Kerr modes with pair creation on an open chain of four sites

The a are boson annihilation operators, with no limit on the numbers n = a†a. Enclose the lowest eigenvalue E₀ of
  (a) H = 4a₁†a₁ + 4a₂†a₂ + a₃†a₃ + a₄†a₄ + a₁†²a₁² + a₂†²a₂² + a₃†²a₃² + a₄†²a₄² − (12a₂ + 12a₃ + 8a₄ + 2a₁a₂ + 4a₂a₃ + 6a₃a₄ + h.c.)
  (b) H = a₁†a₁ + a₂†a₂ + a₃†a₃ − 4a₄†a₄ + 2a₁†²a₁² + 2a₂†²a₂² + 2a₃†²a₃² + 3a₄†²a₄² − (12a₂ + 12a₃ + 12a₄ + a₁a₂ + a₂a₃ + 2a₃a₄ + h.c.)
  (c) H = 6a₁†a₁ + 6a₂†a₂ + 6a₃†a₃ + 6a₄†a₄ + a₁†²a₁² + a₂†²a₂² + a₃†²a₃² + a₄†²a₄² − (12a₁ + 4a₂ + 4a₃ + 12a₄ + 6a₁a₂ + a₂a₃ + 6a₃a₄ + h.c.)
  (d) H = a₁†a₁ − 8a₂†a₂ − 8a₃†a₃ + a₄†a₄ + a₁†²a₁² + a₂†²a₂² + a₃†²a₃² + a₄†²a₄² − (3a₁ + 3a₂ + 3a₃ + 3a₄ + 3a₁a₂ + a₂a₃ + 3a₃a₄ + h.c.)

Bounds are rounded outwards (lower ones down, upper ones up). Percentages come from the rounded numbers as printed.

(a) With |A|² = A†A, put each term that changes the n's into a square:
  |2a₁ − a₂†|² = 1 + 4a₁†a₁ + a₂†a₂ − (2a₁a₂ + h.c.)
  (1/3)|4a₂ − 3a₃†|² = 3 + (16/3)a₂†a₂ + 3a₃†a₃ − (4a₂a₃ + h.c.)
  6|a₃ − a₄†|² = 6 + 6a₃†a₃ + 6a₄†a₄ − (6a₃a₄ + h.c.)
  6|−2 + a₂|² = 24 + 6a₂†a₂ − (12a₂ + h.c.)
  (6/5)|−5 + 2a₃|² = 30 + (24/5)a₃†a₃ − (12a₃ + h.c.)
  4|−2 + a₄|² = 16 + 4a₄†a₄ − (8a₄ + h.c.)
Since a†²a² = n(n − 1), what is left is −80 and a function of each whole number n:
  n₁(n₁ − 1) ≥ 0, at n₁ = 0
  n₂(n₂ − 1) − (25/3)n₂ ≥ −65/3, at n₂ = 5
  n₃(n₃ − 1) − (64/5)n₃ ≥ −238/5, at n₃ = 7
  n₄(n₄ − 1) − 9n₄ ≥ −25, at n₄ = 5
The squares are nonnegative, so adding all this gives E₀ ≥ −2614/15 ≥ −174.2667.

For an upper bound, take coherent states with α = (1, 2, 2.5, 2), which replace each a and a† by its α. Then ⟨H⟩ = 4 + 4·4 + 6.25 + 4 + 1 + 16 + 39.0625 + 16 − 24·2 − 24·2.5 − 16·2 − 4·2 − 8·5 − 12·5 = −145.6875.

Hence −174.2667 ≤ E₀ ≤ −145.6875, a gap of 20% of the trial energy's depth below the vacuum (at 0).

(b) Take
  (1/2)|2a₁ − a₂†|² = 1/2 + 2a₁†a₁ + (1/2)a₂†a₂ − (a₁a₂ + h.c.)
  (1/12)|4a₂ − 3a₃†|² = 3/4 + (4/3)a₂†a₂ + (3/4)a₃†a₃ − (a₂a₃ + h.c.)
  2|a₃ − a₄†|² = 2 + 2a₃†a₃ + 2a₄†a₄ − (2a₃a₄ + h.c.)
  (4/5)|−5 + 3a₂|² = 20 + (36/5)a₂†a₂ − (12a₂ + h.c.)
  (4/5)|−5 + 3a₃|² = 20 + (36/5)a₃†a₃ − (12a₃ + h.c.)
  (4/5)|−5 + 3a₄|² = 20 + (36/5)a₄†a₄ − (12a₄ + h.c.)
What is left is −253/4 and
  2n₁(n₁ − 1) − n₁ ≥ −1, at n₁ = 1
  2n₂(n₂ − 1) − (241/30)n₂ ≥ −121/10, at n₂ = 3
  2n₃(n₃ − 1) − (179/20)n₃ ≥ −297/20, at n₃ = 3
  3n₄(n₄ − 1) − (66/5)n₄ ≥ −108/5, at n₄ = 3
So E₀ ≥ −564/5 = −112.8.

For an upper bound, take coherent states with α = (0.5, 1.5, 1.5, 1.5). Then ⟨H⟩ = 0.25 + 2.25 + 2.25 − 4·2.25 + 2·0.0625 + 2·5.0625 + 2·5.0625 + 3·5.0625 − 24·1.5 − 24·1.5 − 24·1.5 − 2·0.75 − 2·2.25 − 4·2.25 = −91.6875.

Hence −112.8 ≤ E₀ ≤ −91.6875, a gap of 23% of the trial energy's depth below the vacuum (at 0).

(c) Take
  6|a₁ − a₂†|² = 6 + 6a₁†a₁ + 6a₂†a₂ − (6a₁a₂ + h.c.)
  (1/12)|4a₂ − 3a₃†|² = 3/4 + (4/3)a₂†a₂ + (3/4)a₃†a₃ − (a₂a₃ + h.c.)
  (3/10)|5a₃ − 4a₄†|² = 24/5 + (15/2)a₃†a₃ + (24/5)a₄†a₄ − (6a₃a₄ + h.c.)
  6|−2 + a₁|² = 24 + 6a₁†a₁ − (12a₁ + h.c.)
  (2/3)|−3 + 2a₂|² = 6 + (8/3)a₂†a₂ − (4a₂ + h.c.)
  2|−2 + a₃|² = 8 + 2a₃†a₃ − (4a₃ + h.c.)
  (4/5)|−5 + 3a₄|² = 20 + (36/5)a₄†a₄ − (12a₄ + h.c.)
What is left is −1391/20 and
  n₁(n₁ − 1) − 6n₁ ≥ −12, at n₁ = 3
  n₂(n₂ − 1) − 4n₂ ≥ −6, at n₂ = 2
  n₃(n₃ − 1) − (17/4)n₃ ≥ −27/4, at n₃ = 3
  n₄(n₄ − 1) − 6n₄ ≥ −12, at n₄ = 3
So E₀ ≥ −1063/10 = −106.3.

For an upper bound, take coherent states with α = (1.8, 1.6, 1.6, 1.8). Then ⟨H⟩ = 6·3.24 + 6·2.56 + 6·2.56 + 6·3.24 + 10.4976 + 6.5536 + 6.5536 + 10.4976 − 24·1.8 − 8·1.6 − 8·1.6 − 24·1.8 − 12·2.88 − 2·2.56 − 12·2.88 = −82.5376.

Hence −106.3 ≤ E₀ ≤ −82.5376, a gap of 29% of the trial energy's depth below the vacuum (at 0).

(d) Take
  (1/2)|3a₁ − 2a₂†|² = 2 + (9/2)a₁†a₁ + 2a₂†a₂ − (3a₁a₂ + h.c.)
  |a₂ − a₃†|² = 1 + a₂†a₂ + a₃†a₃ − (a₂a₃ + h.c.)
  (1/4)|3a₃ − 4a₄†|² = 4 + (9/4)a₃†a₃ + 4a₄†a₄ − (3a₃a₄ + h.c.)
  (3/2)|−2 + a₁|² = 6 + (3/2)a₁†a₁ − (3a₁ + h.c.)
  |−3 + a₂|² = 9 + a₂†a₂ − (3a₂ + h.c.)
  |−3 + a₃|² = 9 + a₃†a₃ − (3a₃ + h.c.)
  (3/2)|−2 + a₄|² = 6 + (3/2)a₄†a₄ − (3a₄ + h.c.)
What is left is −37 and
  n₁(n₁ − 1) − 5n₁ ≥ −9, at n₁ = 3
  n₂(n₂ − 1) − 12n₂ ≥ −42, at n₂ = 6
  n₃(n₃ − 1) − (49/4)n₃ ≥ −175/4, at n₃ = 7
  n₄(n₄ − 1) − (9/2)n₄ ≥ −15/2, at n₄ = 3
So E₀ ≥ −557/4 = −139.25.

For an upper bound, take coherent states with α = (1.5, 2.5, 2.5, 1.5). Then ⟨H⟩ = 2.25 − 8·6.25 − 8·6.25 + 2.25 + 5.0625 + 39.0625 + 39.0625 + 5.0625 − 6·1.5 − 6·2.5 − 6·2.5 − 6·1.5 − 6·3.75 − 2·6.25 − 6·3.75 = −112.75.

Hence −139.25 ≤ E₀ ≤ −112.75, a gap of 24% of the trial energy's depth below the vacuum (at 0).